The Hartree–Fock weight in bromomethane, from energy moments

Bromomethane, H₃CBr, has C–Br in that order along the threefold axis z, and one H in the yz plane. It has C–H = 1.10 Å, C–Br = 1.95 Å and ∠HCBr = 108°. Ĥ is the Coulomb Hamiltonian of 14 electrons (30 more are frozen) in 10 orbitals: 8a₁² 9a₁² 5e⁴ 10a₁² 6e⁴ of Hartree–Fock (RHF) in cc-pVDZ, and the lowest 3 of the 4 virtual combinations closest to the STO-3G space. Its rounded integrals define a finite-basis problem, not the continuum one. Energies are in mEh, with totals counted from E(RHF) = −2612.000 Eh. The Fock levels are 8a₁ −1056 (55% on Br), 9a₁ −894 (41% on Br), 5e −606 (52% on C), 10a₁ −501 (60% on Br), 6e −398 (94% on Br), 11a₁ 284 (57% on C) and 7e 601 (53% on H). Percentages are uncertified weights of orbitals on sets of like atoms and, below, of vectors in excitations i → a of the RHF determinant (only the largest are listed).

ψ is the lowest of 2528 ¹A′ states (in Cs), with energy E₀. Bound w = |⟨Φ|ψ⟩|², for the RHF determinant Φ, from its Lanczos coefficients a_k (diagonal) and b_k, which encode its energy moments, and a sharp floor under the second level. Bounds are rounded outwards. Widths are taken from the printed bounds; other table entries, intermediate steps and diagnostics use unrounded values.

As exceptions, (V/D)², the share of the variance and the share of the slack come from the printed numbers.

The second ¹A′ level (92% 6e → 11a₁), rounded down, is β = 284. A verified Cholesky factorization of Ĥ − β plus a rank-one term proves that only ψ lies below it (this step needs the whole matrix, and is not timed below). So w is Φ's whole weight below 284. These are the heaviest excitations in ψ, each with the norm V and mean energy D of its part of ĤΦ, and the first-order weight (V/D)² (all uncertified):
excitation | coupling V | energy D | (V/D)² | weight in ψ
10a₁² → 11a₁² | 112 | 998 | 0.013 | 0.011
5e² → 7e² | 183 | 1741 | 0.011 | 0.010
5e 10a₁ → 11a₁ 7e | 105 | 1576 | 0.0044 | 0.0030
5e 6e → 7e² | 64 | 1697 | 0.0014 | 0.0018
8a₁ 10a₁ → 11a₁² | 51 | 1538 | 0.0011 | 0.0015

Their V² make up 76% of the variance, b₁² = 290.06². With a₁ = 0, Cantelli's inequality gives w ≥ 284²/(284² + 290.06²) ≈ 0.489. Next, a₂ = 1771.51, so the Ritz values are 885.755 ∓ √(885.755² + 290.06²) = −46.28 and 1817.79. As E₀ is below the first, averaging (Ĥ − 1817.79)² in Φ gives w ≤ (290.06² + 1817.79²)/1864.07² ≈ 0.976 (Gauss). For the other side, the pivots of the Lanczos matrix minus β start from d₁ = −284, with d₂ = 1771.51 − 284 + 290.06²/284 = 1783.8. Closing the chain with a* = β + b₂²/d₂ = 284 + 573.32²/1783.8 = 468.3 makes β an eigenvalue, with the levels −68.5, 284 and 2024.3 (Gauss–Radau) and the lowest eigenvector (1, −0.2363, 0.2523). No spectrum with these moments has less weight below β (Chebyshev–Markov–Stieltjes), so w ≥ 1/(1 + 0.2363² + 0.2523²) ≈ 0.893.

Repeating this for 10 steps (42 ms to find a_k and b_k), the lowest levels also enclose E₀ (Lehmann, Ritz). The last column uses the uncertified w = 0.96647:
k | a_k | b_k | d_k | a* | E₀ ≥ | E₀ ≤ | w ≥ | w ≤ | width/(1 − w)
1 | 0 | 290 | −284 | −12 | −296.3 | 0 | 0.489 | 1 | 15
2 | 1772 | 573 | 1784 | 468 | −68.6 | −46.2 | 0.893 | 0.976 | 2.5
3 | 2422 | 1154 | 1953 | 966 | −54.5 | −49.8 | 0.948 | 0.970 | 0.66
4 | 2762 | 1140 | 1796 | 1007 | −51.9 | −50.7 | 0.9611 | 0.9676 | 0.19
5 | 3502 | 1583 | 2494 | 1288 | −51.24 | −50.93 | 0.9649 | 0.9670 | 0.063
6 | 3512 | 1662 | 2224 | 1526 | −51.09 | −50.98 | 0.96591 | 0.96667 | 0.023
7 | 4069 | 2015 | 2543 | 1880 | −51.042 | −51.003 | 0.96625 | 0.96657 | 0.0095
8 | 4448 | 2431 | 2568 | 2586 | −51.029 | −51.011 | 0.96635 | 0.96653 | 0.0054
9 | 5571 | 2692 | 2985 | 2712 | −51.0234 | −51.0149 | 0.966410 | 0.966496 | 0.0026
10 | 5830 | 2623 | 3117 | 2491 | −51.0206 | −51.0167 | 0.966437 | 0.966481 | 0.0013

At k = 3, 84% of the slack is in the lower bound, whose spectrum puts 0.026 at 284. The true second level has no weight, and the heaviest excited levels have 0.0066 at 948 (67% 10a₁² → 11a₁²), 0.0019 at 1306 (37% 5e 6e → 7e²) and 0.0023 at 1501 (26% 5e 10a₁ → 7e²), uncertified. Lowering β to 116 or 16 would leave w ≥ 0.900 or 0.676. Knowing E₀ = −51.02 would give Eckart's w ≥ 284/335.02 ≈ 0.847, and Gordon's w ≤ 1/(1 + (51.02/290.06)²) ≈ 0.970, and then [0.956, 0.968] at k = 2, [0.9641, 0.9667] at k = 3 and [0.96596, 0.96655] at k = 4.

Varying C–Br, with new orbitals each time:
C–Br | b₁ | a₂ | b₂ | β | w ≥ (Cantelli) | w at k = 2 | w later | heaviest excitation
1.70 Å | 290 | 1922 | 553 | 426 | 0.683 | [0.941, 0.979] | [0.9727, 0.9744] at k = 4 | 0.86% 5e² → 7e²
1.95 Å | 290 | 1772 | 573 | 284 | 0.489 | [0.893, 0.976] | [0.9649, 0.9670] at k = 5 | 1.1% 10a₁² → 11a₁²
2.30 Å | 289 | 1642 | 631 | 145 | 0.201 | [0.729, 0.972] | [0.9450, 0.9487] at k = 7 | 2.7% 10a₁² → 11a₁²
2.60 Å | 287 | 1586 | 666 | 68 | 0.053 | [0.480, 0.971] | [0.9178, 0.9214] at k = 10 | 4.6% 10a₁² → 11a₁²
3.10 Å | 285 | 1547 | 696 | −8 | none | [0.087, 0.970] | [0.8412, 0.8454] at k = 12 | 8.7% 10a₁² → 11a₁²

So w falls at each step from 1.70 Å to 3.10 Å.